Frustrating spins 1/2 and 1 on a triply bridged pair of tetrahedra

Sites 1, 5, 6, 7, 8 have spin s = 1; sites 2, 3, 4 have spin s = 1/2. H = Σ J Sᵢ·Sⱼ over 15 bonds:
J = 1 on 1–2, 1–3, 1–4, 2–7, 3–6, 4–5, 5–8, 6–8, 7–8
J = x on 2–3, 2–4, 3–4, 5–6, 5–7, 6–7
As x rises from 0, bound the first point x* at which the ground state's total spin changes.

Bounds are rounded outwards (lower ones down, upper ones up), and the intercepts and slopes of the states' lines are rounded up. Percentages come from the printed bounds.

Write H = A + xB. For x ≤ 0, Lieb–Mattis applies to the sublattices {1,5,6,7} and {2,3,4,8}, of spins 4×1 = 4 and 3×1/2 + 1 = 5/2, so S = 3/2. Let E be the lowest energy with S = 3/2, and F that of the other 6 sectors. Certified diagonalization (<0.1 s) gives, at x = 0:
S | multiplets | energy ≥ | slope ⟨B⟩ ≤
1/2 | 72 | −6.904 | 3.083
3/2 | 106 | −8.199 | 3.371
5/2 | 94 | −6.676 | 3.566
7/2 | 58 | −4.504 | 3.682
9/2 | 25 | −1.607 | 3.732
The 2 sectors left out have energy ≥ 1.767.

Split B into solvable pieces, with S(…) summing spins:
  0.5 S(2,3,4)² ≥ 0.5×(1/2)×(3/2) = 0.375
  0.5 S(5,6,7)² ≥ 0
Subtract the squares' s(s+1) terms, 1.5×0.75 + 1.5×2 = 4.125. So B ≥ 0.375 − 4.125 = −3.75. By Weyl, F ≥ −6.904 − 3.75x while E's state at x = 0 gives E ≤ −8.198 + 3.371x, so x* ≥ 1.294/7.121 ≥ 0.181.

E and F are concave, so they lie above their chords and below their states' lines ⟨A⟩ + x⟨B⟩. The spin holds while one of E's lines is under F's chords, and has changed once one of F's lines is under E's chords. A coarse scan first finds the spin changed at x = 0.5, so start there.
x = 0.5: E ≥ −6.737 with line −7.797 + 2.123x, and F ≥ −6.754 (S = 1/2) with line −6.616 − 0.274x.
  −7.797 + 2.123x minus F's chord is −0.893 at 0 and 0.0185 at 0.5, so x* ≥ 0.5×0.893/0.9115 ≥ 0.4898.
  −6.616 − 0.274x minus E's chord is 1.583 at 0 and −0.016 at 0.5, so x* ≤ 0.5×1.583/1.599 ≤ 0.4950.
x = 0.492: E ≥ −6.7539 with line −7.8182 + 2.1635x, and F ≥ −6.7517 (S = 1/2) with line −6.626 − 0.2554x.
  [0, 0.492] is safe: at worst, at 0.492, −6.753 < −6.752.
  −7.8182 + 2.1635x minus F's chord is −0.002058 at 0.492 and 0.01755 at 0.5, so x* ≥ 0.492 + 0.008×0.002058/0.019608 ≥ 0.4928.
  −6.626 − 0.2554x minus E's chord is 0.0022432 at 0.492 and −0.0167 at 0.5, so x* ≤ 0.492 + 0.008×0.0022432/0.0189432 ≤ 0.4930.

So 0.4928 ≤ x* ≤ 0.4930. The width is 0.041% of the lower end, and Weyl's bound reached 37% of that end. To first order in x, S = 1/2 would cross at (−6.904 + 8.199)/(3.371 − 3.083) ≈ 4.50. Classical spins start to cant near 0.383. Further diagonalization finds a ground state with S = 1/2 at x = 0.494, 0.5, 1, 1.5 and 2; S = 3/2 at x = 3, 5 and 10.